From DQG towards DQG+T1+T2, one inequality at a time: 4-pyrone (C₅H₄O₂), (8e, 7o)

The model geometry is planar C2v, with these bond lengths in Å: C1–O1 1.22; C1–C2, C1–C5 1.46; C2–C3, C4–C5 1.34; C3–O2, C4–O2 1.34; C2–H1, C5–H4 1.08; C3–H2, C4–H3 1.08. Angles: C5–C1–C2 112°, C3–C2–C1 121°, H1–C2–C1 118°, H2–C3–C2 124°. H is the Coulomb Hamiltonian of 8 electrons in the 7 natural orbitals of a ¹A₁ CASSCF/6-31G solution, with 21 inner orbitals (13 a₁, 8 b₂) kept full. This finite model is defined by its integrals in double precision, and its lower bounds say nothing about the continuum.

Orbitals (C2v labels; main atomic weights):
1 (b₁): π(C3–O2, C4–O2); O2 2p 85%, C3/C4 2p 14%
2 (b₁): π(C–O, C–C); C2/C5 2p 36%, C1 2p 34%, O1 2p 17%
3 (a₂): π(C2–C3, C4–C5); C3/C4 2p 53%, C2/C5 2p 47%
4 (b₁): mixed π; O1 2p 48%, C2/C5 2p 22%
5 (b₁): π*(C1–O1); C3/C4 2p 34%, C1 2p 27%, O1 2p 24%
6 (a₂): π*(C2–C3, C4–C5); C2/C5 2p 53%, C3/C4 2p 47%
7 (b₁): π*(C–O, C–C); C2/C5 2p 35%, C1 2p 30%, C3/C4 2p 21%

The determinant Φ with occupations |2222000⟩ lies at −341.2019 hartree. E is H's lowest singlet eigenvalue, in millihartree (mEh) from there, and −E will be called the correlation energy. Starting from the DQG lower bound, how much does each short violated inequality of type T1 or T2 buy?

Energy bounds are rounded outwards (lower ones down, upper ones up). The gaps and percentages that follow come from the printed numbers.

⟨H⟩ is linear in the one- and two-electron density matrices (the moments), so its minimum under conditions that every state obeys is a lower bound, here certified in interval arithmetic. The minimizing moments are called the optimum. With annihilators a, occupations n = a†a and their total N, ⟨B†B⟩ ≥ 0 for any linear combination B of monomials aa (D), a†a† (Q) or a†a (G). For aaa (T1) or a†aa (T2), the three-electron terms cancel in ⟨B†B + BB†⟩ ≥ 0. The moments are spin-invariant, and obey the sum rules ⟨X(N − 8)⟩ = ⟨XS_z⟩ = 0 for X = 1 or a†a.

Full CI (260 ¹A₁ functions) gives a state Ψ with the leading weights |2222000⟩ 0.880, |2220200⟩ 0.023, |2121101⟩ 0.013, |2202020⟩ 0.013, |2211110⟩ 0.012, |2211011⟩ 0.0080 and occupations 1.995, 1.947, 1.917, 1.892, 0.111, 0.087, 0.051. Ψ proves E ≤ −95.9022 and is numerically exact, so a lower bound's gap to that is its own slack. DQG gives E ≥ −103.40, a gap of 7.8% of the correlation energy, and DQG+T1+T2 gives E ≥ −96.0835 (0.19%, in 1.2 s). Each step below finds a few monomials that expose a violation in the last optimum, imposes the condition on all their combinations (a small block of its matrix), and minimizes again. Progress is given as a share of the way from DQG to DQG+T1+T2. Moments are uncertified, and those of the DQG optimum include the occupations 1.990, 1.942, 1.912, 1.885, 0.121, 0.094, 0.056.

Step 1. The optimum violates T1 on orbitals 2 [π(C–O, C–C)], 6 [π*(C2–C3, C4–C5)] and 7 [π*(C–O, C–C)]. Take B₁ = a₇↓a₆↑a₂↑ and B₂ = a₇↑a₆↑a₂↓ (braces are anticommutators).
rounded mean of | Ψ | DQG
{B₁†, B₁} = n₂↑n₆↑n₇↓ + (1−n₂↑)(1−n₆↑)(1−n₇↓) = 1 − n₂↑ − n₆↑ − n₇↓ + n₂↑n₆↑ + n₂↑n₇↓ + n₆↑n₇↓ | 0.0169 | 0.0105
{B₂†, B₂} = n₂↓n₆↑n₇↑ + (1−n₂↓)(1−n₆↑)(1−n₇↑) | 0.0084 | 0.0000
{B₁†, B₂} = [n₆↑ + (1−n₆↑)]a†₂↑a†₇↓a₇↑a₂↓ = a†₂↑a†₇↓a₇↑a₂↓ | 0.0020 | 0.0051
In the last column B₂ has a mean square of about zero, which by Cauchy–Schwarz leaves no room for such a cross term. For B = B₁ − 2B₂, ⟨B†B + BB†⟩ = 0.0105 + 4×0.0000 − 4×0.0051 = −0.0099, against 0.0425 in Ψ. Then E ≥ −103.38, up by 0.02, and 0.3% of the way.

Step 2. The optimum violates T1 on orbitals 2 [π(C–O, C–C)], 4 [mixed π], 5 [π*(C1–O1)] and 7 [π*(C–O, C–C)]. Take B₁ = a₅↓a₄↑a₂↑ and B₂ = a₇↓a₄↑a₂↑.
rounded mean of | Ψ | after step 1
{B₁†, B₁} = n₂↑n₄↑n₅↓ + (1−n₂↑)(1−n₄↑)(1−n₅↓) = 1 − n₂↑ − n₄↑ − n₅↓ + n₂↑n₄↑ + n₂↑n₅↓ + n₄↑n₅↓ | 0.0131 | 0.0153
{B₂†, B₂} = n₂↑n₄↑n₇↓ + (1−n₂↑)(1−n₄↑)(1−n₇↓) | 0.0086 | 0.0066
{B₁†, B₂} = [n₂↑n₄↑ − (1−n₂↑)(1−n₄↑)]a†₅↓a₇↓ = −(1 − n₂↑ − n₄↑)a†₅↓a₇↓ | −0.0094 | −0.0117
In the last column the cross term's size exceeds the Cauchy–Schwarz limit √(0.0153×0.0066) = 0.0100. For B = B₁ + 2B₂, ⟨B†B + BB†⟩ = 0.0153 + 4×0.0066 − 4×0.0117 = −0.0051, against 0.0099 in Ψ. Then E ≥ −103.35, up by 0.03, and 0.7% of the way.

Step 3. The optimum violates T2 on orbitals 2 [π(C–O, C–C)], 3 [π(C2–C3, C4–C5)], 4 [mixed π] and 5 [π*(C1–O1)]. Take B₁ = a†₄↓a₅↑a₂↑, B₂ = a†₃↓a₅↑a₃↑ and B₃ = a†₂↓a₅↑a₄↑.
rounded mean of | Ψ | after step 2
{B₁†, B₁} = n₂↑(1−n₄↓)n₅↑ + (1−n₂↑)n₄↓(1−n₅↑) = n₄↓ − n₂↑n₄↓ + n₂↑n₅↑ − n₄↓n₅↑ | 0.0374 | 0.0398
{B₂†, B₂} = n₃↑(1−n₃↓)n₅↑ + (1−n₃↑)n₃↓(1−n₅↑) | 0.0203 | 0.0173
{B₃†, B₃} = (1−n₂↓)n₄↑n₅↑ + n₂↓(1−n₄↑)(1−n₅↑) | 0.0167 | 0.0067
{B₁†, B₂} = −[n₅↑ + (1−n₅↑)]a†₂↑a†₃↓a₄↓a₃↑ = −a†₂↑a†₃↓a₄↓a₃↑ | −0.0082 | −0.0053
{B₁†, B₃} = −[n₅↑ + (1−n₅↑)]a†₂↑a†₂↓a₄↓a₄↑ = −a†₂↑a†₂↓a₄↓a₄↑ | −0.0137 | −0.0160
{B₂†, B₃} = −[n₅↑ + (1−n₅↑)]a†₂↓a†₃↑a₄↑a₃↓ = −a†₂↓a†₃↑a₄↑a₃↓ | −0.0082 | −0.0053
For B = B₁ + B₂ + 2B₃, the last column gives ⟨B†B + BB†⟩ = 0.0398 + 0.0173 + 4×0.0067 − 2×0.0053 − 4×0.0160 − 4×0.0053 = −0.0119, against 0.0205 in Ψ. Then E ≥ −103.30, up by 0.05, and 1.4% of the way.

Step 4. The optimum violates T1 on orbitals 2 [π(C–O, C–C)], 4 [mixed π], 5 [π*(C1–O1)] and 7 [π*(C–O, C–C)]. Take B₁ = a₅↓a₄↑a₂↑, B₂ = a₇↑a₄↑a₂↓ and B₃ = a₇↓a₄↑a₂↑.
rounded mean of | Ψ | after step 3
{B₁†, B₁} = n₂↑n₄↑n₅↓ + (1−n₂↑)(1−n₄↑)(1−n₅↓) = 1 − n₂↑ − n₄↑ − n₅↓ + n₂↑n₄↑ + n₂↑n₅↓ + n₄↑n₅↓ | 0.0131 | 0.0155
{B₂†, B₂} = n₂↓n₄↑n₇↑ + (1−n₂↓)(1−n₄↑)(1−n₇↑) | 0.0156 | 0.0086
{B₃†, B₃} = n₂↑n₄↑n₇↓ + (1−n₂↑)(1−n₄↑)(1−n₇↓) | 0.0086 | 0.0078
{B₁†, B₂} = [n₄↑ + (1−n₄↑)]a†₂↑a†₅↓a₇↑a₂↓ = a†₂↑a†₅↓a₇↑a₂↓ | 0.0009 | 0.0016
{B₁†, B₃} = [n₂↑n₄↑ − (1−n₂↑)(1−n₄↑)]a†₅↓a₇↓ = −(1 − n₂↑ − n₄↑)a†₅↓a₇↓ | −0.0094 | −0.0110
{B₂†, B₃} = [n₄↑ + (1−n₄↑)]a†₂↓a†₇↑a₇↓a₂↑ = a†₂↓a†₇↑a₇↓a₂↑ | 0.0020 | 0.0048
For B = B₁ − B₂ + 2B₃, the last column gives ⟨B†B + BB†⟩ = 0.0155 + 0.0086 + 4×0.0078 − 2×0.0016 − 4×0.0110 − 4×0.0048 = −0.0111, against 0.0157 in Ψ. Then E ≥ −103.17, up by 0.13, and 3.1% of the way.

Step 5. The optimum violates T1 on orbitals 2 [π(C–O, C–C)], 3 [π(C2–C3, C4–C5)], 4 [mixed π], 6 [π*(C2–C3, C4–C5)] and 7 [π*(C–O, C–C)]. Take B₁ = a₆↓a₄↑a₂↑, B₂ = a₇↓a₄↑a₃↑ and B₃ = a₇↓a₃↑a₂↑.
rounded mean of | Ψ | after step 4
{B₁†, B₁} = n₂↑n₄↑n₆↓ + (1−n₂↑)(1−n₄↑)(1−n₆↓) = 1 − n₂↑ − n₄↑ − n₆↓ + n₂↑n₄↑ + n₂↑n₆↓ + n₄↑n₆↓ | 0.0222 | 0.0197
{B₂†, B₂} = n₃↑n₄↑n₇↓ + (1−n₃↑)(1−n₄↑)(1−n₇↓) | 0.0105 | 0.0111
{B₃†, B₃} = n₂↑n₃↑n₇↓ + (1−n₂↑)(1−n₃↑)(1−n₇↓) | 0.0089 | 0.0043
{B₁†, B₂} = [n₄↑ + (1−n₄↑)]a†₂↑a†₆↓a₇↓a₃↑ = a†₂↑a†₆↓a₇↓a₃↑ | 0.0102 | 0.0110
{B₁†, B₃} = [n₂↑ + (1−n₂↑)]a†₄↑a†₆↓a₇↓a₃↑ = a†₄↑a†₆↓a₇↓a₃↑ | 0.0059 | 0.0078
{B₂†, B₃} = −[n₃↑n₇↓ − (1−n₃↑)(1−n₇↓)]a†₄↑a₂↑ = (1 − n₃↑ − n₇↓)a†₄↑a₂↑ | −0.0020 | −0.0018
For B = B₁ − B₂ − B₃, the last column gives ⟨B†B + BB†⟩ = 0.0197 + 0.0111 + 0.0043 − 2×0.0110 − 2×0.0078 − 2×0.0018 = −0.0061, against 0.0054 in Ψ. Then E ≥ −103.10, up by 0.07, and 4.1% of the way.

Step 6. The optimum violates T1 on orbitals 2 [π(C–O, C–C)], 3 [π(C2–C3, C4–C5)], 4 [mixed π], 6 [π*(C2–C3, C4–C5)] and 7 [π*(C–O, C–C)]. Take B₁ = a₇↑a₄↑a₂↑ and B₂ = a₆↑a₃↑a₂↑.
rounded mean of | Ψ | after step 5
{B₁†, B₁} = n₂↑n₄↑n₇↑ + (1−n₂↑)(1−n₄↑)(1−n₇↑) = 1 − n₂↑ − n₄↑ − n₇↑ + n₂↑n₄↑ + n₂↑n₇↑ + n₄↑n₇↑ | 0.0077 | 0.0090
{B₂†, B₂} = n₂↑n₃↑n₆↑ + (1−n₂↑)(1−n₃↑)(1−n₆↑) | 0.0095 | 0.0065
{B₁†, B₂} = [n₂↑ + (1−n₂↑)]a†₄↑a†₇↑a₆↑a₃↑ = a†₄↑a†₇↑a₆↑a₃↑ | 0.0080 | 0.0088
In the last column the cross term's size exceeds the Cauchy–Schwarz limit √(0.0090×0.0065) = 0.0076. For B = B₁ − B₂, ⟨B†B + BB†⟩ = 0.0090 + 0.0065 − 2×0.0088 = −0.0021, against 0.0012 in Ψ. Then E ≥ −103.08, up by 0.02, and 4.4% of the way.

Step 7. The optimum violates T1 on orbitals 2 [π(C–O, C–C)], 3 [π(C2–C3, C4–C5)], 5 [π*(C1–O1)], 6 [π*(C2–C3, C4–C5)] and 7 [π*(C–O, C–C)]. Take B₁ = a₇↑a₅↓a₃↑ and B₂ = a₇↑a₆↑a₂↓.
rounded mean of | Ψ | after step 6
{B₁†, B₁} = n₃↑n₅↓n₇↑ + (1−n₃↑)(1−n₅↓)(1−n₇↑) = 1 − n₃↑ − n₅↓ − n₇↑ + n₃↑n₅↓ + n₃↑n₇↑ + n₅↓n₇↑ | 0.0322 | 0.0261
{B₂†, B₂} = n₂↓n₆↑n₇↑ + (1−n₂↓)(1−n₆↑)(1−n₇↑) | 0.0084 | 0.0013
{B₁†, B₂} = [n₇↑ + (1−n₇↑)]a†₃↑a†₅↓a₆↑a₂↓ = a†₃↑a†₅↓a₆↑a₂↓ | −0.0043 | −0.0075
In the last column the cross term's size exceeds the Cauchy–Schwarz limit √(0.0261×0.0013) = 0.0058. For B = B₁ + 3B₂, ⟨B†B + BB†⟩ = 0.0261 + 9×0.0013 − 6×0.0075 = −0.0072, against 0.0820 in Ψ. Then E ≥ −103.07, up by 0.01, and 4.5% of the way.

Step 8. The optimum violates T1 on orbitals 2 [π(C–O, C–C)], 3 [π(C2–C3, C4–C5)], 5 [π*(C1–O1)], 6 [π*(C2–C3, C4–C5)] and 7 [π*(C–O, C–C)]. Take B₁ = a₆↑a₅↑a₃↑ and B₂ = a₇↑a₅↑a₂↑.
rounded mean of | Ψ | after step 7
{B₁†, B₁} = n₃↑n₅↑n₆↑ + (1−n₃↑)(1−n₅↑)(1−n₆↑) = 1 − n₃↑ − n₅↑ − n₆↑ + n₃↑n₅↑ + n₃↑n₆↑ + n₅↑n₆↑ | 0.0074 | 0.0107
{B₂†, B₂} = n₂↑n₅↑n₇↑ + (1−n₂↑)(1−n₅↑)(1−n₇↑) | 0.0079 | 0.0053
{B₁†, B₂} = [n₅↑ + (1−n₅↑)]a†₃↑a†₆↑a₇↑a₂↑ = a†₃↑a†₆↑a₇↑a₂↑ | 0.0074 | 0.0085
In the last column the cross term's size exceeds the Cauchy–Schwarz limit √(0.0107×0.0053) = 0.0075. For B = 2B₁ − 3B₂, ⟨B†B + BB†⟩ = 4×0.0107 + 9×0.0053 − 12×0.0085 = −0.0115, against 0.0119 in Ψ. Then E ≥ −103.06, up by 0.01, and 4.6% of the way.

Some later steps, taken in the same way:
step | type | the block's lowest eigenvalue | E ≥ | of the way | gap over −E
10 | T2 | −0.0028 | −102.85 | 7.5% | 7.2%
15 | T1 | −0.00066 | −102.71 | 9.4% | 7.1%
20 | T2 | −0.00098 | −102.53 | 12% | 6.9%
30 | T1 | −0.00067 | −102.26 | 16% | 6.6%
40 | T1 | −0.000023 | −102.22 | 16% | 6.6%

At step 10, withdrawing the block of step 1, 2, 3, 4, 5, 6, 7 or 8 would cost under 0.01, under 0.01, under 0.01, 0.15, 0.10, 0.02, 0.01 or 0.01 mEh. After step 40, the whole matrices still have an eigenvalue of −0.0075 in T1 and −0.012 in T2.